4-state Potts chain, with J₁, J₃ and J₄

Each site of an infinite chain has a colour s, which is a, b, c or d. The energy is the sum over i of w = J₁δ(sᵢ₋₁, sᵢ) + J₃δ(sᵢ₋₃, sᵢ) + J₄δ(sᵢ₋₄, sᵢ). Bound the least energy per site, E₀, over all sequences, for (J₁, J₃, J₄) = (−8, 9, −3), (−2, −3, 2) and (1, −1, −1).

The colours are equivalent, so after each step they are renamed in order of first appearance in the state. A sequence is a walk v → v′ on 15 states, the last four symbols, and w(x) is the cost of appending x. For any function u, u(v′) − u(v) telescopes, so E₀ ≥ min [w + u(v′) − u(v)] over all steps. Any cycle's mean cost is an upper bound, and the best u reaches the minimum mean cycle.

For (−8, 9, −3), no step is cheaper than appending a to abaa, so E₀ ≥ −8 − 3 = −11. Let fₖ(v) = min [w + fₖ₋₁(v′)], with f₀ = 0, be the least cost of k steps from v.

v | w(a) | w(b) | w(c) | w(d) | f₁ | f₂ | f₃ | f₄
aaaa | −2 | 0 | 0 | 0 | −2 | −8 | −16 | −19
aaab | 6 | −8 | 0 | 0 | −8 | −16 | −19 | −27
aaba | −2 | 0 | 0 | 0 | −2 | −13 | −16 | −24
aabb | 6 | −8 | 0 | 0 | −8 | −11 | −19 | −27
aabc | 6 | 0 | −8 | 0 | −8 | −16 | −19 | −27
abaa | −11 | 9 | 0 | 0 | −11 | −14 | −22 | −30
abab | −3 | 1 | 0 | 0 | −3 | −10 | −16 | −21
abac | −3 | 9 | −8 | 0 | −8 | −16 | −19 | −27
abba | −11 | 9 | 0 | 0 | −11 | −19 | −22 | −30
abbb | −3 | 1 | 0 | 0 | −3 | −11 | −19 | −22
abbc | −3 | 9 | −8 | 0 | −8 | −16 | −19 | −27
abca | −11 | 9 | 0 | 0 | −11 | −19 | −22 | −30
abcb | −3 | 1 | 0 | 0 | −3 | −11 | −19 | −22
abcc | −3 | 9 | −8 | 0 | −8 | −11 | −19 | −27
abcd | −3 | 9 | 0 | −8 | −8 | −16 | −19 | −27

Cutting the walk into free pieces of k steps gives E₀ ≥ min fₖ/k = −11, −19/2, −22/3, −15/2. Karp's algorithm finds the cycle (aaabbb), which gives E₀ ≤ −19/3, leaving gaps of 30%, 21%, 6.5%, 7.6%. Gaps are relative to the full range of the energy per site, from the minimum to the maximum mean cycle, 46/3. Take u = min [fₖ + (19/3)k] over k = 0 to 4. Then no excess Δ = w + u(v′) − u(v) + 19/3 is negative:

v | u | Δ(a) | Δ(b) | Δ(c) | Δ(d)
aaaa | 0 | 13/3 | 3 | 3 | 3
aaab | −10/3 | 46/3 | 0 | 19/3 | 19/3
aaba | −1/3 | 0 | 20/3 | 10/3 | 10/3
aabb | −5/3 | 23/3 | 0 | 14/3 | 14/3
aabc | −10/3 | 28/3 | 29/3 | 0 | 19/3
abaa | −14/3 | 0 | 41/3 | 23/3 | 23/3
abab | 0 | 10/3 | 8/3 | 3 | 3
abac | −10/3 | 20/3 | 37/3 | 0 | 19/3
abba | −19/3 | 0 | 64/3 | 28/3 | 28/3
abbb | 0 | 0 | 22/3 | 3 | 3
abbc | −10/3 | 10/3 | 55/3 | 0 | 19/3
abca | −19/3 | 0 | 46/3 | 38/3 | 28/3
abcb | 0 | 0 | 8/3 | 19/3 | 3
abcc | −5/3 | 5/3 | 32/3 | 0 | 14/3
abcd | −10/3 | 10/3 | 37/3 | 29/3 | 0

Δ vanishes along abbb → aaab → aabb → abbb, which repeats (aaabbb), so E₀ = (2J₁ + J₄)/3 = −19/3. No other cycle ties. Now vary J₄ alone. As E₀ is concave, certificates at the crossings and limits (not shown) prove the whole table.

a ground state | E₀ | range
(ab) | J₄ | J₄ ≤ −8
(aaabbb) | (J₄ − 16)/3 | −8 ≤ J₄ ≤ 0
(aaabbbccc) | −16/3 | J₄ ≥ 0

For (−2, −3, 2), no step is cheaper than appending b to abab, so E₀ ≥ −2 − 3 = −5.

v | w(a) | w(b) | w(c) | w(d) | f₁ | f₂ | f₃ | f₄
aaaa | −3 | 0 | 0 | 0 | −3 | −6 | −9 | −12
aaab | −1 | −2 | 0 | 0 | −2 | −4 | −9 | −12
aaba | −3 | 0 | 0 | 0 | −3 | −6 | −9 | −12
aabb | −1 | −2 | 0 | 0 | −2 | −7 | −10 | −13
aabc | −1 | 0 | −2 | 0 | −2 | −5 | −9 | −12
abaa | 0 | −3 | 0 | 0 | −3 | −6 | −9 | −12
abab | 2 | −5 | 0 | 0 | −5 | −8 | −11 | −14
abac | 2 | −3 | −2 | 0 | −3 | −6 | −9 | −12
abba | 0 | −3 | 0 | 0 | −3 | −6 | −9 | −12
abbb | 2 | −5 | 0 | 0 | −5 | −8 | −11 | −14
abbc | 2 | −3 | −2 | 0 | −3 | −6 | −9 | −12
abca | 0 | −3 | 0 | 0 | −3 | −6 | −9 | −12
abcb | 2 | −5 | 0 | 0 | −5 | −8 | −11 | −14
abcc | 2 | −3 | −2 | 0 | −3 | −7 | −10 | −13
abcd | 2 | −3 | 0 | −2 | −3 | −6 | −9 | −12

So E₀ ≥ min fₖ/k = −5, −4, −11/3, −7/2. Karp's algorithm finds the cycle (a), which gives E₀ ≤ −3, leaving gaps of 40%, 20%, 13%, 10%. Gaps are relative to the full range, 5. Take u = min [fₖ + 3k] over k = 0 to 4. Then no excess Δ = w + u(v′) − u(v) + 3 is negative:

v | u | Δ(a) | Δ(b) | Δ(c) | Δ(d)
aaaa | 0 | 0 | 3 | 3 | 3
aaab | 0 | 2 | 0 | 3 | 3
aaba | 0 | 0 | 1 | 3 | 3
aabb | −1 | 3 | 0 | 4 | 4
aabc | 0 | 2 | 1 | 0 | 3
abaa | 0 | 1 | 0 | 3 | 3
abab | −2 | 5 | 0 | 5 | 5
abac | 0 | 3 | 0 | 0 | 3
abba | 0 | 2 | 0 | 3 | 3
abbb | −2 | 7 | 0 | 5 | 5
abbc | 0 | 5 | 0 | 0 | 3
abca | 0 | 2 | 0 | 1 | 3
abcb | −2 | 7 | 0 | 3 | 5
abcc | −1 | 6 | 1 | 0 | 4
abcd | 0 | 5 | 0 | 1 | 0

Δ vanishes along aaaa → aaaa, which repeats (a), so E₀ = J₁ + J₃ + J₄ = −3. The only other such cycles, (aab) and (abc), share no state with it or each other, so there is no residual entropy. Now vary J₃ alone.

a ground state | E₀ | range
(a) | J₃ | J₃ ≤ −2
(aaaabbbb) | (J₃ − 6)/4 | −2 ≤ J₃ ≤ 2/3
(aaabbbccc) | −4/3 | J₃ ≥ 2/3

For (1, −1, −1), no step is cheaper than appending a to aaab, so E₀ ≥ −1 − 1 = −2.

v | w(a) | w(b) | w(c) | w(d) | f₁ | f₂ | f₃ | f₄
aaaa | −1 | 0 | 0 | 0 | −1 | −2 | −3 | −4
aaab | −2 | 1 | 0 | 0 | −2 | −3 | −4 | −5
aaba | −1 | 0 | 0 | 0 | −1 | −2 | −3 | −4
aabb | −2 | 1 | 0 | 0 | −2 | −3 | −4 | −5
aabc | −2 | 0 | 1 | 0 | −2 | −3 | −4 | −5
abaa | 0 | −1 | 0 | 0 | −1 | −2 | −3 | −4
abab | −1 | 0 | 0 | 0 | −1 | −2 | −3 | −4
abac | −1 | −1 | 1 | 0 | −1 | −2 | −3 | −4
abba | 0 | −1 | 0 | 0 | −1 | −2 | −3 | −4
abbb | −1 | 0 | 0 | 0 | −1 | −3 | −4 | −5
abbc | −1 | −1 | 1 | 0 | −1 | −3 | −4 | −5
abca | 0 | −1 | 0 | 0 | −1 | −2 | −3 | −4
abcb | −1 | 0 | 0 | 0 | −1 | −2 | −3 | −4
abcc | −1 | −1 | 1 | 0 | −1 | −2 | −4 | −5
abcd | −1 | −1 | 0 | 1 | −1 | −2 | −3 | −4

So E₀ ≥ min fₖ/k = −2, −3/2, −4/3, −5/4. Karp's algorithm finds the cycle (a), which gives E₀ ≤ −1, leaving gaps of 60%, 30%, 20%, 15%. Gaps are relative to the full range, 5/3. Take u = min [fₖ + k] over k = 0 to 4. Then no excess Δ = w + u(v′) − u(v) + 1 is negative:

v | u | Δ(a) | Δ(b) | Δ(c) | Δ(d)
aaaa | 0 | 0 | 0 | 0 | 0
aaab | −1 | 0 | 2 | 1 | 1
aaba | 0 | 0 | 1 | 1 | 1
aabb | −1 | 0 | 2 | 1 | 1
aabc | −1 | 0 | 2 | 2 | 2
abaa | 0 | 0 | 0 | 0 | 0
abab | 0 | 0 | 1 | 1 | 1
abac | 0 | 0 | 0 | 1 | 1
abba | 0 | 0 | 0 | 0 | 0
abbb | −1 | 0 | 2 | 1 | 1
abbc | −1 | 0 | 1 | 2 | 1
abca | 0 | 0 | 0 | 1 | 1
abcb | 0 | 0 | 1 | 1 | 1
abcc | −1 | 0 | 1 | 2 | 1
abcd | 0 | 0 | 0 | 1 | 1

Δ vanishes along aaaa → aaaa, which repeats (a), so E₀ = J₁ + J₃ + J₄ = −1. Other cycles, such as (ab), (aab), (abc) and (aaab), have no excess either. In all, 18 steps on 15 states lie on such cycles. The largest eigenvalue of their adjacency matrix is the root 1.4013 of x⁶ − x⁴ − x³ − x² + 1, whose logarithm, 0.337, is the residual entropy per site. Now vary J₃ alone.

a ground state | E₀ | range
(a) | J₃ | J₃ ≤ −1
(ab) | −1 | J₃ ≥ −1